Cutting a C₂₁H₁₅ anion with four hexagons into fragments: lower bounds in the Hubbard model

The neutral parent is C₂₁H₁₅, with the SMILES [CH2]c1c(C=C)ccc2ccc3cc4ccccc4cc3c12. Its 21 carbons, numbered in that order, have one π orbital each, and the 24 bonds are 1–2–3–4–5, 6–7–…–21, 2–21, 3–6, 8–21, 11–20 and 13–18. The Hamiltonian is H = −t Σ hᵢⱼ + U Σ nᵢ↑nᵢ↓, where hᵢⱼ = Σσ (c†ᵢσ cⱼσ + h.c.) hops along a bond. Here t = 1 and U = 4, so energies are in units of t.

We bound E₀, the lowest energy of this finite lattice model with 22 π electrons, using interacting pieces of at most six atoms.

Bounds are rounded outwards (lower ones down, upper ones up). Gaps and percentages come from the printed numbers.

From above, the best determinant found, which breaks spin symmetry with |n↑ − n↓| up to 0.86, gives −7.889 and a matrix-product state of bond dimension 300 gives E₀ ≤ −10.695, with a hopping energy of −23.2. For a lower bound, put xᵢ = nᵢ − 1 and qᵢ = xᵢ²/2. Since Σxᵢ = 1, the on-site terms equal 4Σqᵢ + 2, and any multiple μ(Σxᵢ − 1) can be subtracted. If H is cut into pieces, E₀ is at least the sum of their lowest eigenvalues, each taken over all electron numbers N and spins S (Anderson's bound).

Start with the bonds. Each term is shared equally among those of the 24 pieces that contain it. Here μ = 1.8, which leaves a constant of 3.8. Like pieces share a row.

piece | how many | N, S | energy ≥
−h₁₂ + 4q₁ + (4/3)q₂ − 1.8x₁ − 0.6x₂ | 1 | 2, 0 | −1.160
−h₂₃ + (4/3)(q₂ + q₃) − 0.6(x₂ + x₃) | 6 | 2, 0 | −1.442
−h₃₄ + (4/3)q₃ + 2q₄ − 0.6x₃ − 0.9x₄ | 11 | 2, 0 | −1.343
−h₄₅ + 2q₄ + 4q₅ − 0.9x₄ − 1.8x₅ | 1 | 2, 0 | −1.042
−h₆₇ + 2(q₆ + q₇) − 0.9(x₆ + x₇) | 5 | 2, 0 | −1.237

So E₀ ≥ 3.8 − 1.160 − 6×1.442 − 11×1.343 − 1.042 − 5×1.237 = −28.012. The pieces' ground states disagree: ⟨q₄⟩ is 0.111 in {4, 5} but 0.156 in {3, 4} (the trial state has 0.110). Moving a little of a term to the piece where it contributes the higher energy raises the sum.

The next table tunes the shares, then adds a free-electron piece that spans the whole graph (its minimum is −Σ|one-electron levels|), and then lets overlapping pieces trade terms Sᵢ·Sⱼ, xᵢxⱼ and longer hops that cancel in the sum. Each entry has its own tuned μ. A piece that lies inside a larger one is dropped. A linking piece is a bond that those rings miss, with its neighbours if that makes at most six.

pieces | how many | atoms in each | equal | tuned | free piece | trades | gap/hopping energy | seconds
bonds | 24 | 2 | −27.81 | −27.49 | −19.90 | −19.90 | 40% | 5.7
stars (an atom and its neighbours) | 19 | 3–4 | −15.63 | −13.88 | −13.88 | −13.79 | 13% | 8.7
connected triples | 35 | 3 | −18.02 | −16.62 | −15.99 | −15.69 | 22% | 19
hexagons with linking pieces | 6 | 4–6 | −14.32 | −13.75 | −13.65 | −13.42 | 12% | 20
connected sets of four | 59 | 4 | −17.71 | −13.54 | −13.54 | −13.13 | 10% | 140
bonds with all their neighbours | 22 | 4–6 | −15.38 | −12.98 | −12.98 | −12.48 | 7.7% | 100

For the bonds with all their neighbours, the three steps remove 51%, 0% and 11% of the equal shares' gap. The connected sets of four end above the hexagons with linking pieces, although the latter have up to six atoms.

Here is a whole certificate on the hexagons with linking pieces, with the shares from the column “tuned” rounded. Here μ = 1.2, which leaves a constant of 3.2. A piece's slack is its mean in the trial state less its bound.

piece | copies | N, S | energy ≥ | slack
−h₁₂ − 0.5h₂₃ − 0.7h₂,₂₁ + 4q₁ + 3.1q₂ + 0.1q₃ + 0.6q₂₁ − 1.2x₁ − 0.9x₂ − 0.2x₂₁ | 1 | 4, 1 | −1.538 | 0.179
−0.3h₂₃ − (h₃₄ + h₄₅) − 0.5h₃₆ + 0.3q₂ + 2.9q₃ + 4(q₄ + q₅) + q₆ − 0.7x₃ − 1.2(x₄ + x₅) − 0.3x₆ | 1 | 5, 1/2 | −1.803 | 0.191
−0.2h₂₃ − 0.3(h₂,₂₁ + h₈,₂₁) − 0.5h₃₆ − (h₆₇ + h₇₈) + 0.6q₂ + q₃ + 3q₆ + 4q₇ + 2q₈ + 0.8q₂₁ − 0.3(x₂ + x₈) − 0.5x₃ − 0.9x₆ − 1.2x₇ − 0.2x₂₁ | 1 | 6, 0 | −2.385 | 0.456
−(h₈₉ + h₉,₁₀ + h₁₀,₁₁ + h₂₀,₂₁) − 0.7(h₈,₂₁ + h₁₁,₂₀) + 2q₈ + 4(q₉ + q₁₀) + 2.2q₁₁ + 2.5q₂₀ + 2.6q₂₁ − 0.9x₈ − 1.2(x₉ + x₁₀) − 0.8(x₁₁ + x₂₁) − 0.7x₂₀ | 1 | 6, 0 | −3.952 | 0.947
−(h₁₁,₁₂ + h₁₂,₁₃ + h₁₈,₁₉ + h₁₉,₂₀) − 0.3h₁₁,₂₀ − 0.4h₁₃,₁₈ + 1.8(q₁₁ + q₁₃ + q₁₈) + 4(q₁₂ + q₁₉) + 1.5q₂₀ − 0.4(x₁₁ + x₁₃ + x₁₈) − 1.2(x₁₂ + x₁₉) − 0.5x₂₀ | 1 | 6, 0 | −3.587 | 0.806
−(h₁₃,₁₄ + h₁₄,₁₅ + h₁₅,₁₆ + h₁₆,₁₇ + h₁₇,₁₈) − 0.6h₁₃,₁₈ + 2.2(q₁₃ + q₁₈) + 4(q₁₄ + q₁₅ + q₁₆ + q₁₇) − 0.8(x₁₃ + x₁₈) − 1.2(x₁₄ + x₁₅ + x₁₆ + x₁₇) | 1 | 6, 0 | −3.736 | 0.526

So E₀ ≥ 3.2 − 1.538 − 1.803 − 2.385 − 3.952 − 3.587 − 3.736 = −13.801. The slacks add up to 3.105, which is this certificate's gap up to rounding, and 30% of that lies in the piece on {8, 9, 10, 11, 20, 21}. The best entry in the table of all the cuts gives −12.48 ≤ E₀ ≤ −10.695.